The hyperfine ground state of an organic radical with 11 nuclei

A spin 1/2, S₁, has H = Σ A S₁·I (model values, MHz) with 4 × ¹⁴N (I = 1, A = 40), 4 × ¹³C (I = 1/2, A = 30) and 3 × ¹³C (I = 1/2, A = −6). Bound the lowest energy E₀.

Bounds are rounded outwards (lower ones down, upper ones up), term by term in the sums for δ. Errors come from the printed bounds.

E₀ is at least the sum of the minima of H's parts, and for spins a ≤ b a dot product lies between −a(b+1) and ab. Nucleus by nucleus, E₀ ≥ −4×40×(1/2)×(1 + 1) − 4×30×(1/2)×(1/2 + 1) − 3×6×(1/2)×(1/2) = −254.5.

Call the groups' total spins S₂ to S₄. A star of bonds has no sign problem, so by Perron–Frobenius the ground state has each at its largest size, K = 4×1 = 4 for S₂, 4×1/2 = 2 for S₃ and 3×1/2 = 3/2 for S₄. Lieb–Mattis gives its total spin, S = |4 + 2 − 3/2 − 1/2| = 4. The collinear state gives E₀ ≤ −(1/2)×(40×4 + 30×2 + 6×3/2) = −114.5, and group by group E₀ ≥ −40×(1/2)×(4 + 1) − 30×(1/2)×(2 + 1) − 6×(1/2)×(3/2) = −149.5.

Slice the couplings into nested layers, each with one coupling to a sum of spins S(…):
  10 S₁·S₂ ≥ −10×(1/2)×(4 + 1) = −25
  30 S₁·S(2,3) ≥ −30×(1/2)×(6 + 1) = −105
  −6 S₁·S₄ ≥ −6×(1/2)×(3/2) = −4.5
So E₀ ≥ −134.5.

The negative couplings give at least −4.5, and the positive ones can be treated better. For spin 1/2 and A > 0 the ground state has every group up and the central spin down, mixed with single flip-flops. Its energy is −ΣAK/2 − δ, where the secular equation reads δ = Σ A²K/(2ΣAK + 2δ − A). Here 2ΣAK = 440 and A²K = 40²×4 = 6400, 30²×2 = 1800. The right side falls with δ, so upper and lower bounds alternate, starting from half the largest A:
  δ ≤ 20 gives δ ≥ 6400/440 + 1800/450 ≥ 14.54 + 4 = 18.54
  δ ≥ 18.54 gives δ ≤ 6400/437.08 + 1800/447.08 ≤ 14.65 + 4.03 = 18.68
So E₀ ≥ −4.5 − (440/4 + 18.68) = −133.18.

From above, couple spins of sizes a and b to c (a ⊗ b → c), step by step. In a coupled state Sᵢ acts as gᵢS(X) (projection theorem), with g = 1 at first. Joining X to Y adds the energy G times the product S(X)·S(Y), where G = Σ A gᵢgⱼ over the bonds between them:
  Align S(1,4) to 2: g = 1/4 for spin 1/2 and 3/4 for spin 3/2, inner bonds −6×0.75 = −4.5.
  Align S(2,3) to 6: g = 1/3 for spin 2 and 2/3 for spin 4.
  S(1,4) with S(2,3), 2 ⊗ 6 → 4: product (20 − 6 − 42)/2 = −14, G = 40×(1/4)×(2/3) + 30×(1/4)×(1/3) = 55/6, energy −385/3.
So E₀ ≤ −4.5 − 385/3 = −797/6, with S = 4.

Diagonalizing 24 states certifies −133.147 ≤ E₀ ≤ −133.146 MHz. Measured from the upper end, and relative to the 18.646 that it gains below the collinear state, the errors are 651% for nuclei, 88% for groups, 7.3% for layers, 0.18% for δ and 1.7% for the coupled state. At total Sᶻ = 4, ⟨Sᶻ⟩ ≈ −0.399 for S₁, 3.719 for S₂, 1.880 for S₃ and −1.200 for S₄.